Bounding an observable with 2-RDM conditions: 6 electrons in 7 orbitals of dinitrogen trioxide with its N3–O4 and N3–O5 bonds stretched to 1.95 Å

Dinitrogen trioxide (N₂O₃, SMILES O=N[N+](=O)[O-], with its heavy atoms numbered from the left), with its N3–O4 and N3–O5 bonds stretched from 1.18 to 1.95 Å. It lies in the xy plane. Bond lengths in Å: N2–N3 1.65. We keep 6 electrons in 7 atom-centred combinations of RHF/6-31G orbitals, and freeze the other 32. They are 1 = sp(N2→N3), 2 = p(N3→N2), 3 = p(N3), 4 = p(O4), 5 = pz(N3), 6 = p′(O4), 7 = p(O5).

H = Σ h_pq E_pq + ½ Σ (pq|rs)(E_pq E_rs − δ_qr E_ps), where E_pq = a_p†a_q + b_p†b_q, and a and b annihilate up and down electrons. Our bounds are for this finite model, defined by these rounded integrals, with h_pq = h_qp, (pq|rs) = (qp|rs) = (rs|pq) and all others zero. Repulsion integrals under 2 were replaced by their mean field. All energies are in millihartree.
h11 = −2055, h22 = −2842, h33 = −2768, h44 = −2360, h55 = −2688, h66 = −2435, h77 = −1348, h12 = −293, h13 = 15, h14 = 1, h16 = −24, h17 = 28, h23 = −5, h24 = −10, h26 = −38, h27 = 49, h34 = −11, h36 = 68, h37 = 107, h46 = 5, h47 = −4, h67 = 10
(11|11) = 815, (11|22) = 406, (11|33) = 339, (11|44) = 180, (11|55) = 332, (11|66) = 187, (11|77) = 194, (22|22) = 788, (22|33) = 681, (22|44) = 251, (22|55) = 661, (22|66) = 278, (22|77) = 284, (33|33) = 743, (33|44) = 273, (33|55) = 650, (33|66) = 307, (33|77) = 306, (44|44) = 794, (44|55) = 263, (44|66) = 721, (44|77) = 152, (55|55) = 703, (55|66) = 292, (55|77) = 294, (66|66) = 809, (66|77) = 159, (77|77) = 805
(12|12) = 9, (23|23) = 48, (25|25) = 44, (26|26) = 3, (27|27) = 4, (35|35) = 36, (36|36) = 5, (37|37) = 5, (46|46) = 40, (56|56) = 5, (57|57) = 6
(11|12) = 3, (11|13) = −2, (11|23) = −4, (11|24) = −3, (11|26) = 8, (11|27) = −9, (11|34) = 2, (11|46) = −3, (11|67) = −3, (22|12) = 10, (22|13) = −3, (22|17) = −2, (22|23) = 2, (22|24) = −7, (22|26) = 2, (22|27) = −2, (22|36) = 9, (22|37) = 9, (22|67) = −10, (33|12) = 3, (33|17) = −2, (33|23) = 3, (33|24) = −4, (33|26) = −3, (33|27) = 3, (33|36) = 7, (33|37) = 7, (33|67) = −9, (44|12) = 3, (44|14) = 2, (44|16) = 4, (44|23) = 6, (44|24) = −4, (44|26) = −4, (44|27) = 3, (44|34) = −3, (44|36) = 16, (44|37) = −5, (44|67) = 4, (55|12) = 2, (55|23) = 2, (55|24) = −5, (55|26) = −3, (55|27) = 3, (55|34) = −2, (55|36) = 7, (55|37) = 7, (55|67) = −10, (66|12) = 2, (66|16) = 5, (66|23) = 6, (66|24) = −3, (66|26) = −6, (66|27) = 5, (66|34) = −2, (66|36) = 19, (66|37) = −6, (66|67) = 4, (77|17) = −4, (77|23) = −5, (77|26) = −4, (77|27) = 7, (77|34) = −2, (77|36) = −5, (77|37) = 18, (77|46) = 2, (77|67) = 4
(23|26) = 2, (23|27) = 2, (23|36) = 3, (23|37) = −3, (23|46) = −2, (25|56) = 4, (25|57) = −4, (26|27) = −3, (56|57) = −4

We want two-sided bounds on A = n7, the number of electrons in p(O5), in the lowest singlet. Which conditions matter for it? The variational 2-RDM (two-electron reduced density matrix) lower bound, or bootstrap, is a semidefinite program. Its unknowns are the one- and two-body moments (expectation values), and it minimizes ⟨H⟩ under conditions that the true state meets. The moments that it finds, the minimizer, need not be those of any state. They can be taken real, and averaged over spin rotations and the changes of orbitals' signs that leave H unchanged. We start with the sum rules ⟨N⟩ = 6, ⟨E_pq N⟩ = 6⟨E_pq⟩ and ⟨S²⟩ = 0, and with ⟨O†O⟩ ≥ 0 for every O that removes two electrons (the P condition), adds two (Q) or moves one (G). To bound A, we minimize ⟨A⟩ or ⟨−A⟩ instead, with the ceiling ⟨H⟩ ≤ −9965.96, which is just above the energy of the trial state. At each step we try further conditions, going on to larger ones, up to a limit, if none gains much. We shortlist them by their results, and from that list keep the cheapest that narrows the range at least nine tenths as much as the best. Tables also give the gain in the energy bound.

For orbital 1, say, α1 = a1†a1, β1 = b1†b1, α1′ = 1 − α1, n1 = E11, m1 = 2 − n1, q1 = n1 − 1, S1 is its spin, and s1 and d1 project on single and double occupation. A configuration lists the number of electrons in each orbital. We compare with a trial state, here the lowest singlet eigenvector, at −9965.971. Its main configurations, with their weights rounded down, are 1111110 50.8%, 0211110 13.6%, 2011110 11.3%, 1101111 4.6%, 1101120 4.5%, 1121100 2.9%. Numbers are computed in floating point unless they are called proved. Proved bounds are rounded outwards. Unproved energies and gains can be off by 1 in their last digit, as we round them so that they add up. Working uses the printed numbers, an expectation value given without working uses the unrounded moments, and a 0 may be a small number rounded.

The trial state has ⟨A⟩ = 0.1159. Adding λA to H, made Hermitian, would change its energy by λ⟨A⟩ − ½χλ² to second order, with χ = 0.482 per hartree. So actual states with a small extra energy g can shift ⟨A⟩ by about √(2χg). P, Q and G bound the energy by −9980.818, which is g = 14.858 below the ceiling, and that suggests a range of ±0.1197. Diagonalizing H + λA for all λ shows that actual singlet states within that g shift it by −0.0903 and +0.1451 at most.

Step 1. The range is 0.0261 to 0.2745, a width of 0.2484. We always look at the end that is further from the trial state's value. Here that is the upper end, the minimizer of ⟨−A⟩. We show a few of the moments, rounded, in units of 10⁻³. We mostly pick ones that differ a lot from the trial state's, or that A or a test below depends on.
moment | meaning | trial state | minimizer
n7 | electrons in p(O5) | 116 | 275
s5 | pz(N3) singly occupied | 1000 | 972
S4·S5 | spin correlation of p(O4) and pz(N3) | −649 | −711
S5·S6 | spin correlation of pz(N3) and p′(O4) | −269 | −198
S6·S7 | spin correlation of p′(O4) and p(O5) | −47 | −118
E73 | an electron from p(N3) to p(O5) | −282 | −414
E73m3 | an electron from p(N3) to p(O5), times holes in p(N3) | −243 | −337
Against the trial state, the minimizer changes the terms of H that move no electrons by +28.59. Among the others, it saves most on moving an electron from p(N3) to p(O5) (−30.40).

In the first two steps we search separately for broken equations ⟨[H, E_pq]⟩ = 0, and may reserve a numbered test for one of them, even if other kinds of test promise more. To find the other numbered tests, we scan thousands of simple inequalities at the minimizer, and pick a few that it breaks, favouring short ones with a large estimated gain.

(1) An eigenstate's energy doesn't change to first order when p(N3) is rotated into p(O5), so ⟨[H, E73]⟩ = 0. We write out the commutator's largest terms, with the moments as plain numbers, and add the others last.
⟨[H, E73]⟩ = ⟨427 E73m3 + 118 − 174 E73 − 126 E76 − 105.5 n7 + 118 q3 − 397 E73q2 + …⟩ = 427(−0.3373) + 118 − 174(−0.4145) − 126(0.2828) − 105.5(0.2745) + 118(−0.1645) − 397(−0.032) + (−42.46) ≈ −67.66, which is impossible.

Erdahl's T1 condition is ⟨O†O + OO†⟩ ≥ 0 for any sum O of products of three annihilators. The three-body terms cancel.
(2) This tests the spins and occupations of p(O4), pz(N3) and p′(O4) with the T1 operators u = a4a5b6, v = b4a5a6 and w = a4b5a6, writing (u,v) for ⟨u†v + vu†⟩.
(u,u) = ⟨α4α5β6 + α4′α5′β6′⟩ = ⟨1 − α4 − α5 − β6 + α4α5 + α4β6 + α5β6⟩ = 1000 − 503 − 486 − 487 + 7 + 183 + 304 = 18
(v,v) = ⟨β4α5α6 + β4′α5′α6′⟩ = ⟨1 − β4 − α5 − α6 + β4α5 + β4α6 + α5α6⟩ = 1000 − 503 − 486 − 487 + 481 + 183 + 172 = 360
(w,w) = ⟨α4β5α6 + α4′β5′α6′⟩ = ⟨1 − α4 − β5 − α6 + α4β5 + α4α6 + β5α6⟩ = 1000 − 503 − 486 − 487 + 481 + 303 + 304 = 612
(u,v) = ⟨−a4†b6†b4a6⟩ = 119
(u,w) = ⟨−a5†b6†b5a6⟩ = −132
(v,w) = ⟨−a4†b5†b4a5⟩ = −474
For O = 7u − 5v − 2w, (O,O) = 49(18) + 25(360) + 4(612) − 70(119) − 28(−132) + 20(−474) = −1784, which is impossible. The trial state gives 1360.

(3) W = 2 S4·S5 + S5·S6 vanishes unless pz(N3) has an unpaired electron. If only orbital 4 has one too, W ≥ −3/2, and if only 6 has, W ≥ −¾. If both have, W is ¾ in the quartet and −¾ ± ½√3 in the doublets. So, rounding down, W ≥ −(13/8) s5.
⟨(13/8) s5 + 2 S4·S5 + S5·S6⟩ = (13/8)(972) + 2(−711) + (−198) = −40.5, which is impossible. The trial state gives 57.

T2 is like T1, but for products of a creator followed by two annihilators. Braces limit O to some orbitals. Three sets in braces give the orbitals for each of O's three factors. Doublet or quartet limits O to that spin. We can ask that a few orbitals have a positive reduced density matrix, with only the electron numbers and spins that the other orbitals can complete. Its higher moments are new unknowns, shared with any other condition on those orbitals. The Brillouin conditions are ⟨[H, E_pq]⟩ = 0, which holds in any eigenstate.
A condition's cost is its number of Lagrange multipliers: one for an equation or inequality, and r(r + 1)/2 for each spin block with r rows, which makes 3724 for P, Q and G.
To search for good orbitals for a type of condition, we estimate the gains of many choices for the end that we look at, solve with up to three of the most promising, and list the best for that end. Other candidates may just take the orbitals of a numbered test. In all we solve with 14 conditions, and list 10. From a long list like this one we also drop some at random, but never the best of all for that end.
condition | cost | energy gain | least ⟨A⟩ | greatest ⟨A⟩ | width
(1) alone | 1 | 0.000 | 0.0649 | 0.2253 | 0.1604
Brillouin conditions | 21 | 0.000 | 0.0843 | 0.2095 | 0.1252
T1 on {4,5,6} | 37 | 1.601 | 0.0301 | 0.2691 | 0.2390
density matrix of {4,5,6} | 105 | 3.008 | 0.0342 | 0.2623 | 0.2281
T1 on {5}{1,6}{2,3,6,7} | 148 | 4.356 | 0.0357 | 0.2471 | 0.2114
(3) for every choice of orbitals | 210 | 0.398 | 0.0284 | 0.2721 | 0.2437
(2) for every choice of orbitals | 210 | 1.036 | 0.0297 | 0.2706 | 0.2409
T2 on {2,4,6}†{5}{2,4,6} | 216 | 2.744 | 0.0335 | 0.2654 | 0.2319
quartet T1 | 630 | 0.655 | 0.0275 | 0.2697 | 0.2422
density matrix of {1,4,5,6} | 902 | 5.086 | 0.0392 | 0.2465 | 0.2073
The Brillouin conditions close 0% of the energy gap, but 50% of the range. We keep the Brillouin conditions.

Step 2. We look at the upper end, the minimizer of ⟨−A⟩.
moment | meaning | trial state | minimizer
n7 | electrons in p(O5) | 116 | 209
s5 | pz(N3) singly occupied | 1000 | 941
S4·S5 | spin correlation of p(O4) and pz(N3) | −649 | −692
S5·S6 | spin correlation of pz(N3) and p′(O4) | −269 | −189
E73 | an electron from p(N3) to p(O5) | −282 | −339

(4) This tests the spins and occupations of p(O4), pz(N3) and p′(O4) with the T2 operators u = b5†a4a5, v = b6†a4a6 and w = b1†a1a4.
(u,u) = ⟨α4α5β5′ + α4′α5′β5⟩ = ⟨β5 + α4α5 − α4β5 − α5β5⟩ = 471 + 5 − 466 − 0 = 10
(v,v) = ⟨α4α6β6′ + α4′α6′β6⟩ = ⟨β6 + α4α6 − α4β6 − α6β6⟩ = 489 + 300 − 186 − 64 = 539
(w,w) = ⟨α1β1′α4 + α1′β1α4′⟩ = ⟨β1 − α1β1 + α1α4 − β1α4⟩ = 461 − 124 + 258 − 207 = 388
(u,v) = ⟨−a5†b6†b5a6⟩ = −126
(u,w) = ⟨a1†b5†b1a5⟩ = 61
(v,w) = ⟨a1†b6†b1a6⟩ = −24
For O = 7u + 2v − w, (O,O) = 49(10) + 4(539) + 388 + 28(−126) − 14(61) − 4(−24) = −1252, which is impossible. The trial state gives 281.

T2′ extends T2 by letting each of its two squares add its own single annihilators, on any of the same orbitals, to O. A triangle inequality says that the probabilities of an occupation pattern on three spin orbitals and of its opposite have a nonnegative sum.
We solve with 10 conditions, and list 6.
condition | cost | energy gain | least ⟨A⟩ | greatest ⟨A⟩ | width
(4) with any coefficients | 6 | 2.143 | 0.0857 | 0.2014 | 0.1157
density matrices of {3,4,5}, {3,5,6} and {4,5,6} | 315 | 4.125 | 0.0880 | 0.2000 | 0.1120
T2′ on {3,4,6,7}†{5}{3,6} | 387 | 2.812 | 0.0867 | 0.2004 | 0.1137
all triangle inequalities | 728 | 0.000 | 0.0843 | 0.2095 | 0.1252
T2 on {1,3,4,6,7}†{4}{2,3,4,6,7} | 1245 | 4.892 | 0.0887 | 0.1921 | 0.1034
doublet T1 on {2,3,6}{1,2,6,7}{3,5,6,7} | 1485 | 7.078 | 0.0904 | 0.1787 | 0.0883
We keep doublet T1 on {2,3,6}{1,2,6,7}{3,5,6,7}.

Step 3. We look at the upper end, the minimizer of ⟨−A⟩. The unit is now 10⁻⁴.
moment | meaning | trial state | minimizer
n7 | electrons in p(O5) | 1159 | 1787
q5n7 | excess electrons in pz(N3) times electrons in p(O5) | 0 | −219
S3·S4 | spin correlation of p(N3) and p(O4) | −2492 | −2082
S4·S5 | spin correlation of p(O4) and pz(N3) | −6493 | −6593
E73 | an electron from p(N3) to p(O5) | −2824 | −3181

(5) X = q5 + n7, the electrons in pz(N3) and p(O5) less 1, takes integer values, so X² ≥ X.
⟨X⟩ = ⟨q5 + n7⟩ = −152 + 1787 = 1635
⟨X²⟩ = ⟨1 + n7 − s5 + 2 d7 + 2 q5n7⟩ = 10000 + 1787 − 9843 + 2(7) + 2(−219) = 1520
⟨½X(X − 1)⟩ = ½(1520) − ½(1635) = −57.5, which is impossible. The trial state gives 7.1.

(6) This tests the spins and occupations of p(O4), pz(N3) and p′(O4) with the T2 operators u = b4†a4a5, v = b6†a5a6 and w = b1†a1a5.
(u,u) = ⟨α4β4′α5 + α4′β4α5′⟩ = ⟨β4 − α4β4 + α4α5 − β4α5⟩ = 5046 − 146 + 283 − 4678 = 505
(v,v) = ⟨α5α6β6′ + α5′α6′β6⟩ = ⟨β6 + α5α6 − α5β6 − α6β6⟩ = 4938 + 1655 − 3231 − 752 = 2610
(w,w) = ⟨α1β1′α5 + α1′β1α5′⟩ = ⟨β1 − α1β1 + α1α5 − β1α5⟩ = 4625 − 1308 + 2002 − 2570 = 2749
(u,v) = ⟨a4†b6†b4a6⟩ = −1168
(u,w) = ⟨−a1†b4†b1a4⟩ = 461
(v,w) = ⟨a1†b6†b1a6⟩ = −253
For O = 7u + 3v − w, (O,O) = 49(505) + 9(2610) + 2749 + 42(−1168) − 14(461) − 6(−253) = −3008, which is impossible. The trial state gives 2062.

The stability condition is ⟨[O†, [H, O]]⟩ ≥ 0 for every combination O of the E_pq, which keeps N and S and so can't lower the energy.
We solve with 12 conditions, and list 8.
condition | cost | energy gain | least ⟨A⟩ | greatest ⟨A⟩ | width
density matrix of {5,7} | 15 | 0.000 | 0.0904 | 0.1784 | 0.0880
(5) for every choice of orbitals | 21 | 0.000 | 0.0904 | 0.1783 | 0.0879
T2 on {1,4,6}†{5}{1,4,6} | 216 | 0.945 | 0.0918 | 0.1776 | 0.0858
doublet T2 on {2,3,4,6,7}†{3,4}{4,6} | 630 | 0.705 | 0.0920 | 0.1749 | 0.0829
density matrix of {3,4,6,7} | 902 | 1.627 | 0.0951 | 0.1667 | 0.0716
density matrix of {1,4,5,6} | 902 | 1.898 | 0.0934 | 0.1721 | 0.0787
T1 on {2,4}{1,3,6}{1,2,4,6,7} | 940 | 2.972 | 0.0981 | 0.1649 | 0.0668
stability condition | 1225 | 0.000 | 0.0917 | 0.1787 | 0.0870
We keep T1 on {2,4}{1,3,6}{1,2,4,6,7}.

Step 4. We look at the upper end, the minimizer of ⟨−A⟩.
moment | meaning | trial state | minimizer
n7 | electrons in p(O5) | 1159 | 1649
q5 | excess electrons in pz(N3) | 0 | −229
s5 | pz(N3) singly occupied | 10000 | 9764
E73 | an electron from p(N3) to p(O5) | −2824 | −3143
E36E73 | electrons from p′(O4) to p(N3) and from p(N3) to p(O5) | 1075 | 1474

(7) This tests the amplitude for moving an electron from p′(O4) to p(O5) with the T1 operators u = a3a6b6, v = b3a6a7 and w = b3a4a6.
(u,u) = ⟨α3α6β6 + α3′α6′β6′⟩ = ⟨1 − α3 − α6 − β6 + α3α6 + α3β6 + α6β6⟩ = 151
(v,v) = ⟨β3α6α7 + β3′α6′α7′⟩ = ⟨1 − β3 − α6 − α7 + β3α6 + β3α7 + α6α7⟩ = 3734
(w,w) = ⟨β3α4α6 + β3′α4′α6′⟩ = ⟨1 − β3 − α4 − α6 + β3α4 + β3α6 + α4α6⟩ = 5099
(u,v) = ⟨−a7†b3†b6a3⟩ = −672
(u,w) = ⟨a3†b6†b3a4⟩ = −505
(v,w) = ⟨a7†a4 − a7†a4β3 − a7†a4α6⟩ = −47
For O = 11u + 2v + w, (O,O) = 121(151) + 4(3734) + 5099 + 44(−672) + 22(−505) + 4(−47) = −2560, which is impossible. The trial state gives 5497.

We solve with 8 conditions, and list 5.
condition | cost | energy gain | least ⟨A⟩ | greatest ⟨A⟩ | width
density matrix of {3,4,6,7} | 902 | 0.598 | 0.0993 | 0.1574 | 0.0581
stability condition | 1225 | 0.000 | 0.0983 | 0.1649 | 0.0666
doublet T2 on {1,2,3,4,5,6}†{4,5}{2,3,4,5} | 2628 | 0.121 | 0.0983 | 0.1645 | 0.0662
T1 on {1,2,3,4,6,7} | 2695 | 1.616 | 0.1013 | 0.1520 | 0.0507
T2′ on {3,4,5,6} | 2928 | 0.144 | 0.0985 | 0.1638 | 0.0653
We keep T1 on {1,2,3,4,6,7}.

Step 5. We look at the upper end, the minimizer of ⟨−A⟩.
moment | meaning | trial state | minimizer
n7 | electrons in p(O5) | 1159 | 1520
s5 | pz(N3) singly occupied | 10000 | 9841
S3·S7 | spin correlation of p(N3) and p(O5) | −120 | −252
E63 | an electron from p(N3) to p′(O4) | −6035 | −6120
E73 | an electron from p(N3) to p(O5) | −2824 | −3086

We solve with 13 conditions, and list 9.
condition | cost | energy gain | least ⟨A⟩ | greatest ⟨A⟩ | width
all triangle inequalities | 728 | 0.000 | 0.1013 | 0.1520 | 0.0507
T1 on {3,4,5,6,7} | 875 | 0.138 | 0.1015 | 0.1504 | 0.0489
density matrix of {3,4,6,7} | 902 | 0.155 | 0.1017 | 0.1485 | 0.0468
stability condition | 1225 | 0.000 | 0.1013 | 0.1520 | 0.0507
T1 on {1,2,3,5}{1,2,3,5,6}{2,3,4,5,7} | 3951 | 0.726 | 0.1027 | 0.1459 | 0.0432
T2′ on {3,5,6,7}†{3,4,6}{3,5,6,7} | 4761 | 0.046 | 0.1013 | 0.1501 | 0.0488
all of T1 | 6958 | 0.837 | 0.1030 | 0.1450 | 0.0420
T2′ on {2,3,4,5,6,7}†{3,6,7}{2,5,6,7} | 10263 | 0.471 | 0.1018 | 0.1446 | 0.0428
T2 on {1,2,3,4,6,7}†{1,2,3,7}{1,2,3,6,7} | 12270 | 0.318 | 0.1016 | 0.1473 | 0.0457
We keep all of T1.

Step 6. We look at the upper end, the minimizer of ⟨−A⟩.
moment | meaning | trial state | minimizer
n7 | electrons in p(O5) | 1159 | 1450
S2·S7 | spin correlation of p(N3→N2) and p(O5) | −76 | −133
S3·S7 | spin correlation of p(N3) and p(O5) | −120 | −211
E72 | an electron from p(N3→N2) to p(O5) | −1588 | −1693
E73 | an electron from p(N3) to p(O5) | −2824 | −3028

Three-positivity is ⟨O†O⟩ ≥ 0 for every O with terms of degree one and three, with the three-body moments as new unknowns.
We solve with 8 conditions, and list 5.
condition | cost | energy gain | least ⟨A⟩ | greatest ⟨A⟩ | width
quartet T2 on {2,3,6,7}†{1,3,4,6,7}{2,3,4,6,7} | 1830 | 0.042 | 0.1030 | 0.1444 | 0.0414
T2 on {2,3,6,7}†{1,2,6,7}{1,2,3,6,7} | 5476 | 0.051 | 0.1030 | 0.1438 | 0.0408
three-positivity on {2,3,6,7} | 5732 | 0.119 | 0.1031 | 0.1431 | 0.0400
quartet T2 on {1,2,3,4,6,7}†{1,3,4,5,6,7}{2,3,4,5,6,7} | 8001 | 0.192 | 0.1034 | 0.1428 | 0.0394
T2′ on {2,3,5,6,7}†{1,2,3,5}{1,3,5,6,7} | 16513 | 0.413 | 0.1039 | 0.1395 | 0.0356
We keep T2′ on {2,3,5,6,7}†{1,2,3,5}{1,3,5,6,7}.

For comparison, we add whole conditions to P, Q and G in place of ours.
condition | cost | energy gap | width | width with the Brillouin conditions too
all of T1 | 6958 | 2.344 | 0.0988 | 0.0420
all of T2′ | 74781 | 0.367 | 0.0383 | 0.0138

For the conditions that we kept, the Lagrange multipliers write A and −A as constants plus terms with nonnegative expectation values (sum-of-squares certificates, too long to print). Rounding them and the trial state, checking in exact arithmetic and rounding the result outwards proves 0.1038 ≤ ⟨A⟩ ≤ 0.1396.